Temple and Schur bounds for Cu₆ as a triangle with a dangling site on each vertex

All 6 sites are Cu²⁺ (s = 1/2). H = Σ J Sᵢ·Sⱼ over 6 bonds (model values, cm⁻¹):
J = 50 on 1–4
J = 40 on 2–5, 3–6
J = 34 on 2–3
J = 30 on 1–2
J = 26 on 1–3
Bound E(S), the lowest energy of total spin S, and find the ground state's spin.

Bounds are rounded outwards (lower ones down, upper ones up), and the terms of Schur's sum are rounded up. Errors and differences come from the printed numbers.

With S(…) summing spins, H is H₀ = 50 S₁·S₄ + 40 S₃·S₆ + 40 S₂·S₅ plus V = 30 S₁·S₂ + 26 S₁·S₃ + 34 S₂·S₃. If S(1,4), S(3,6), S(1,3,4,6) and S(2,5) have spins a, b, c and d, H₀ has Kambe's levels ε = 25 a(a+1) + 20 b(b+1) + 20 d(d+1) − 97.5. Piece by piece,
  13 S(1,2,3)² ≥ 13×(1/2)×(3/2) = 9.75
  4 S₂·S(1,3) ≥ −4×(1/2)×(1 + 1) = −4
  4 S₂·S₃ ≥ −4×(1/2)×(1/2 + 1) = −3
Pairs in several pieces get their full J: 26 + 4 = 30 on 1–2; 26 + 2×4 = 34 on 2–3. Subtract the squares' s(s+1) terms, 39×0.75 = 29.25. So V ≥ 9.75 − 4 − 3 − 29.25 = −26.5.

By Weyl, a sector's nth level is at least its nth ε − 26.5; ρ is this bound for n = 2. Its first Kambe state has ⟨H⟩ = η ≥ E, where each bond of V adds J × projection factors × the dot product of the groups it joins. V's squared elements w to other states follow from 6j symbols, and only nonzero ones are listed. Temple gives E ≥ η − Σw/(ρ − η) if η < ρ. The Schur complement gives E ≥ L if L < ρ and Σ w/(ε − 26.5 − L) ≤ η − L.

S = 0, 5 multiplets: (a, b, c, d) = (0, 0, 0, 0) at ε = −97.5, (0, 1, 1, 1) at −17.5, (1, 1, 0, 0) at −7.5, (1, 0, 1, 1) at −7.5, …
  η = −97.5 + 0 + 0 + 0 = −97.5, and ρ = −44.
  To (0, 1, 1, 1) at −17.5: w = 34²×3/16 = 216.75
  To (1, 1, 0, 0) at −7.5: w = 26²×3/16 = 126.75
  To (1, 0, 1, 1) at −7.5: w = 30²×3/16 = 168.75
  Temple: E ≥ −97.5 − 512.25/53.5 ≥ −107.08.
  Schur: L = −105.2 works, as 216.75/61.2 + 126.75/71.2 + 168.75/71.2 ≤ 3.542 + 1.781 + 2.371 = 7.694 ≤ 7.7.

S = 1, 9 multiplets: (a, b, c, d) = (0, 0, 0, 1) at ε = −57.5, (0, 1, 1, 0) at −57.5, (1, 0, 1, 0) at −47.5, (0, 1, 1, 1) at −17.5, …
  η = −57.5 + 0 + 0 + 0 = −57.5. The lowest ε is degenerate, so Weyl's E ≥ −84 stands.

Diagonalization certifies −103.2281 ≤ E(0) ≤ −103.2280. Errors from that upper end, relative to η − E ≈ −97.5 + 103.228 = 5.728, with Schur and Ritz keeping the lowest Kambe states exactly:
  Weyl: ≥ −124 (363%)
  Temple: ≥ −107.08 (67%)
  1 state: ≥ −105.2 (34%), ≤ −97.5 (100%)
  2 states: ≥ −103.96 (13%), ≤ −100.77 (43%)
  4 states: ≥ −103.2281 (<0.01%), ≤ −103.2280 (<0.01%)
With the true second level, about −37.69, in place of ρ, Temple's formula would give −97.5 − 512.25/59.81 ≈ −106.06, an error of 49%.

For other spins Weyl gives E(2) ≥ −44 from (0, 1, 1, 1), E(3) ≥ 6 from (1, 1, 2, 1). So S = 0 is lowest, by between −84 + 103.228 = 19.228 and −57.5 + 103.2281 = 45.7281 cm⁻¹.